Josephson array at offset charge 1/2 on the square tube: moment bootstrap

On the infinite square tube (four legs, joined by a ring of rungs at every step), each site has a phase θ and an integer charge n = −i∂/∂θ. A site has 2 leg bonds and 2 rung bonds. With ν = n − 1/2 and θ_ij = θ_i − θ_j,
H = ½ Σ ν_i² + (1/8) Σ_⟨ij⟩ ν_i ν_j − 0.05 Σ_leg cos θ_ij − 0.1 Σ_rung cos θ_ij.
Bound the ground-state energy per site, e.

Bounds and proved ranges are rounded outwards (lower ends down, upper ends up). Gaps come from the rounded bounds.

A first lower bound is an uncertainty relation. Let C + iS = 0.05 Σ_leg exp i(θ − θ_j) + 0.1 Σ_rung exp i(θ − θ_j) around a site, so that C² + S² ≤ 0.09. For A = ν − i(4/3)S, A†A ≥ 0 reads ν² ≥ (4/3)C − (16/9)S². Using 2ν_i ν_j ≥ −ν_i² − ν_j², a site's energy is at least ¼ν² − ½C ≥ (4/9)C² − (1/6)C − 0.04, so e ≥ −0.056. Using instead ν² ≥ 1/4 and C ≤ 0.3 gives −0.0875.

Trial states give the upper bounds 0.0626 from a mean-field product with ⟨n⟩ = 0.00 to 1.00 and |⟨exp iθ⟩| = 0.00; 0.0538 from a product of clusters of 4 sites; 0.0575, 0.0531 and 0.0516 from matrix-product states of bond dimension 2, 4 and 8.

The bootstrap works with the moments of a large periodic lattice's ground state, which stays a ground state when averaged over the space group, complex conjugation, the global phase and (θ, ν) → (−θ, −ν). Let 1 be a neighbour of site 0 across a leg bond and 2 be a neighbour across a rung bond, and average over the choices. Products are Weyl-ordered. Then
e = ½⟨ν²⟩ + (1/8)⟨ν₀ν₁⟩ + (1/8)⟨ν₀ν₂⟩ − 0.05⟨cos(θ₀ − θ₁)⟩ − 0.1⟨cos(θ₀ − θ₂)⟩.
Minimizing this under constraints that the ground state obeys gives a lower bound. For any operators O, the matrix ⟨O†O′⟩ is positive (positivity), and ⟨[H, O]⟩ = 0 (stationarity). As no O can lower the energy, the matrix G(O, O′) = ½⟨O†[H, O′] + O′†[H, O]⟩ is positive too (stability). For example,
G(ν, ν) = 0.05⟨cos(θ₀ − θ₁)⟩ + 0.1⟨cos(θ₀ − θ₂)⟩
G(exp(iθ), exp(iθ)) = 1/2

The first rung is positivity for the operators 1, ν₀, and ν_j and exp ±iθ_0j for the 4 neighbours j of site 0. Later rungs add stationarity and stability, which grow with the moments in use, and these groups of operators (not counting any that the first rung has):
phases (28 operators): exp iθ within four steps
far (31 operators): ν and exp iθ_ij on bonds with an end within one step
two-step (26 operators): exp iθ_ik for two-step paths ijk that contain site 0
doubles (44 operators): exp 2iθ_ij on bonds at site 0, and exp ±i(θ_ji + θ_jk) for paths ijk that contain site 0
kicks (26 operators): exp iθ_i times 1, ν_i, ν_j or exp iθ_ij on the same bonds
currents (16 operators): ν_i exp ±iθ_ij there
integers: ⟨O†N(N − 1)O′⟩ is positive for phase factors O, as N = n₀ or n₀ + n_j is a whole number
Each dual certificate is checked in interval arithmetic. Its residual is controlled by a priori bounds from ⟨ν²⟩ ≤ 1.4, which holds because e is at most the energy of n = 0.

Each row keeps the earlier constraints. Where there was a choice, the first column shows the gap that each candidate would leave, and the best was taken. Gaps to 0.0516 are relative to the best trial state's gain over the state n = 0, which is 3/16 − 0.0516 = 0.1359.
gap if added | added | moments | largest matrix | e ≥ | gap | seconds (other candidates excluded)
– | first rung | 16 | 14 | −0.0284 | 59% | 0.01
phases 59%, far 57%, two-step 52%, doubles 51%, kicks 47%, currents 47%, integers 30%, stationarity 59%, stability 59% | integers | 77 | 14 | 0.0104 | 30% | 0.02
phases 30%, far 27%, two-step 26%, doubles 21%, kicks 21%, currents 22%, stationarity 30%, stability 30% | kicks | 97 | 26 | 0.0237 | 21% | 0.04
phases 18%, far 18%, two-step 18%, doubles 20%, currents 20%, stationarity 20%, stability 21% | phases | 145 | 49 | 0.0271 | 18% | 0.06
far 16%, two-step 18%, doubles 18%, currents 18%, stationarity 18%, stability 18% | far | 184 | 49 | 0.0297 | 16% | 0.1
two-step 16%, doubles 16%, currents 14%, stationarity 16%, stability 16% | currents | 197 | 61 | 0.0326 | 14% | 0.1
two-step 13%, doubles 13%, stationarity 14%, stability 14% | doubles | 375 | 105 | 0.0343 | 13% | 0.4
two-step 12%, stationarity 12%, stability 13% | two-step | 611 | 131 | 0.0355 | 12% | 0.7
stationarity 12%, stability 12% | stationarity | 611 | 131 | 0.0358 | 12% | 0.7
– | stability | 1508 | 131 | 0.0359 | 12% | 5
The last rung has 94 stationarity equations. Its gap is 44% without integers, 14% without currents, 14% without far, 13% without doubles and still 12% without any one of two-step, stationarity, kicks, phases or stability.

Some optimal moments of the first and last rungs follow. They are uncertified, and quantities at an optimum use their unrounded values. Extremizing a moment on the last rung, with the energy held below the best trial state's, proves a range for it. A dash marks a first-rung moment that isn't in e, or a range that wasn't calculated.
moment | first rung | last rung | proved range
⟨ν²⟩ | 0.051 | 0.255 | 0.249 to 0.323
⟨cos(θ₀ − θ₁)⟩ | 0.33 | 0.30 | 0.001 to 0.46
⟨cos(θ₀ − θ₂)⟩ | 0.34 | 0.38 | 0.08 to 0.49
⟨ν₀ν₁⟩ | −0.009 | −0.145 | –
⟨cos(2θ₀ − 2θ₁)⟩ | – | −0.025 | –
In all, 0.0359 ≤ e ≤ 0.0516.

With integers, kicks, phases, far and currents added, at other Josephson couplings:
factor | e ≥ | trial state's e | ⟨ν²⟩
1/4 | 0.0608 | 0.0619 | 0.2499 to 0.2542
1/2 | 0.0547 | 0.0600 | 0.249 to 0.272
2 | −0.029 | −0.0006 | 0.24 to 0.46
4 | −0.191 | −0.159 | 0.27 to 0.62